Magnetization steps of spins 1/2 on a polyhedron of 16 triangles and 6 quadrilaterals

All 16 sites have spin s = 1/2. H = Σ J Sᵢ·Sⱼ over 36 bonds:
J = 1 on the path 1–2–…–16, 1–4, 1–6, 2–4, 2–6, 2–12, 3–13, 3–15, 4–7, 4–8, 5–7, 6–10, 6–12, 7–10, 8–15, 9–11, 9–15, 9–16, 11–13, 11–14, 11–16, 13–15
Bound the lowest energy E(S) of each total spin. With M the total Sᶻ, which M are provably the ground state's in H − hM?

Bounds on E(S) are rounded outwards (lower ones down, upper ones up). Gaps, steps and percentages come from the printed numbers.

The polarized state has E(8) = 36×0.25 = 9. A magnon Σ uᵢS⁻ᵢ lowers this by ε if εuᵢ = Σⱼ J sⱼ(uᵢ − uⱼ). Here Σⱼ J sⱼ is 1.5 on {1,5,14,16}, 2.5 on {2,7,9,13}, 2 on {3,8,10,12} and 3 on {4,6,11,15}, which leads to ε(ε − 1)(ε − 2)(ε − 3)(ε − 4)(ε² − 4ε + 7/2)(ε² − 5ε + 5)(ε² − 5ε + 11/2)²(ε³ − 7ε² + (27/2)ε − 11/2) = 0. The largest ε is 4. Magnons are bosons whose hard cores and SᶻSᶻ repulsion (J > 0) only raise the energy, so E(8 − k) ≥ 9 − 4k, and ε is the saturation field. A mode with this ε has u = 1 on {1,2,3,5,7,8,9,10,12,13,14,16} and −3 on {4,6,11,15}.

For S = 4, split H − (48/13)M into solvable pieces and their symmetry images, whose minima add up to a lower bound. S(A) sums the spins on the sites A, and a ⊗ b → c gives the sizes of two spins and of their sum. M′ is a piece's own M:
  (3/13) S₁·S₂ − (3/13)M′ is least at 1/2 ⊗ 1/2 → 0: (3/13)×(−3/4) − (3/13)×0 = −9/52; likewise S₅·S₇, S₉·S₁₆ and S₁₃·S₁₄
  (2/13) S₂·S(1,3) − (3/13)M′ is least at 1/2 ⊗ 1 → 1/2: (2/13)×(−1) − (3/13)×(1/2) = −7/26 [8 images]
  (2/13) S₄·S(1,5) − (3/13)M′ is least at 1/2 ⊗ 1 → 1/2: (2/13)×(−1) − (3/13)×(1/2) = −7/26; likewise S₆·S(1,5), S₁₁·S(14,16) and S₁₅·S(14,16)
  (3/13) S₄·S(1,3,5) − (6/13)M′ is least at 1/2 ⊗ 3/2 → 1: (3/13)×(−5/4) − (6/13)×1 = −3/4 [8 images]
  (2/13) S₄·S(1,2,3,5,7,8) is least at 1/2 ⊗ 3 → 5/2: (2/13)×(−2) = −4/13 [4 images]
  (3/26) S(1,2,4)² − (9/26)M′ is least at spin 1/2: (3/26)×(3/4) − (9/26)×(1/2) = −9/104 [8 images]
  (4/13) S(2,3,4)² − (12/13)M′ is least at spin 1/2: (4/13)×(3/4) − (12/13)×(1/2) = −3/13 [8 images]
  (3/13) S(2,13)·S(3,12) − (6/13)M′ is least at 1 ⊗ 1 → 1: (3/13)×(−1) − (6/13)×1 = −9/13; likewise S(7,9)·S(8,10)
Bonds in several pieces get their full J: 3×3/13 + 2×2/13 = 1 on 1–2, 1–4; 8/13 + 3/13 + 2/13 = 1 on 2–3, 2–4, 3–4 (and bonds equivalent by symmetry). The pieces' fields total 4×6/13 + 2×9/26 + 5×3/13 = 48/13 on 1, 5, 14, 16; 2×12/13 + 6/13 + 2×9/26 + 3×3/13 = 48/13 on 2, 7, 9, 13; 2×12/13 + 3×6/13 + 2×3/13 = 48/13 on 3, 8, 10, 12; 2×12/13 + 2×6/13 + 2×9/26 + 3/13 = 48/13 on 4, 6, 11, 15. Subtract the squares' s(s+1) terms, 99/13. The sum is −4×9/52 − 8×7/26 − 4×7/26 − 8×3/4 − 4×4/13 − 8×9/104 − 8×3/13 − 2×9/13 − 99/13 = −295/13, so at M = S, E(S) ≥ −295/13 + (48/13)S.

A moment bound minimizes ⟨H⟩ requiring only ⟨O†O⟩ ≥ 0 for spin polynomials O of a given degree, and that S² acts as S(S+1) in the moments used. From degree 2 it also uses two facts about a sector's lowest state: ⟨[H, Sᵢ·Sⱼ×Sₖ]⟩ = 0, and ⟨[O, [H, O]]⟩ ≥ 0 for O = Σ c Sᵢ·Sⱼ. At S = 4 the sizes are 26 (<0.1 s) and 814 (2 s) moments. Certified bounds on E(S), with the pieces retuned for each S:
S | multiplets | magnons ≥ | pieces ≥ | degree 1 ≥ | degree 2 ≥ | trial ≤
7 | 15 | 5.000 | 4.724 | −7.001 | 4.940 | 5.000
6 | 104 | 1.000 | 0.448 | −10.013 | 1.033 | 1.117
5 | 440 | −3.000 | −3.800 | −11.948 | −2.358 | −2.167
4 | 1260 | −7.000 | −7.924 | −13.435 | −5.142 | −5.090
3 | 2548 | −11.000 | −10.000 | −14.488 | −6.735 | −6.367
2 | 3640 | −15.000 | −10.500 | −15.122 | −7.856 | −7.492
1 | 3432 | −19.000 | −10.750 | −15.349 | −8.555 | −8.114
0 | 1430 | −23.000 | −11.000 | −15.001 | −8.798 | −8.663

Relative to the spectrum's width, about 9 + 8.663 = 17.663, the worst gaps to the trial energies are 81% for magnons (at S = 0), 21% for pieces (at S = 3), 68% for degree 1 (at S = 7) and 2.5% for degree 2 (at S = 1).

M = S is lowest wherever its trial energy − hS is below the lower bound − hS′ of every other spin S′. That proves these steps below saturation:
  M = 0 between h = 0 and −8.555 + 8.663 = 0.108
  M = 4 between h = −5.09 + 6.735 = 1.645 and −2.358 + 5.09 = 2.732
  M = 5 between h = −2.167 + 5.142 = 2.975 and 1.033 + 2.167 = 3.2
  M = 6 between h = 1.117 + 2.358 = 3.475 and 5 − 1.117 = 3.883
  M = 7 between h = 5 − 1.033 = 3.967 and 9 − 5 = 4
The widest of these, at 1/2 of the full M, spans 27% of the saturation field. The table leaves M = 1, 2 and 3 undecided.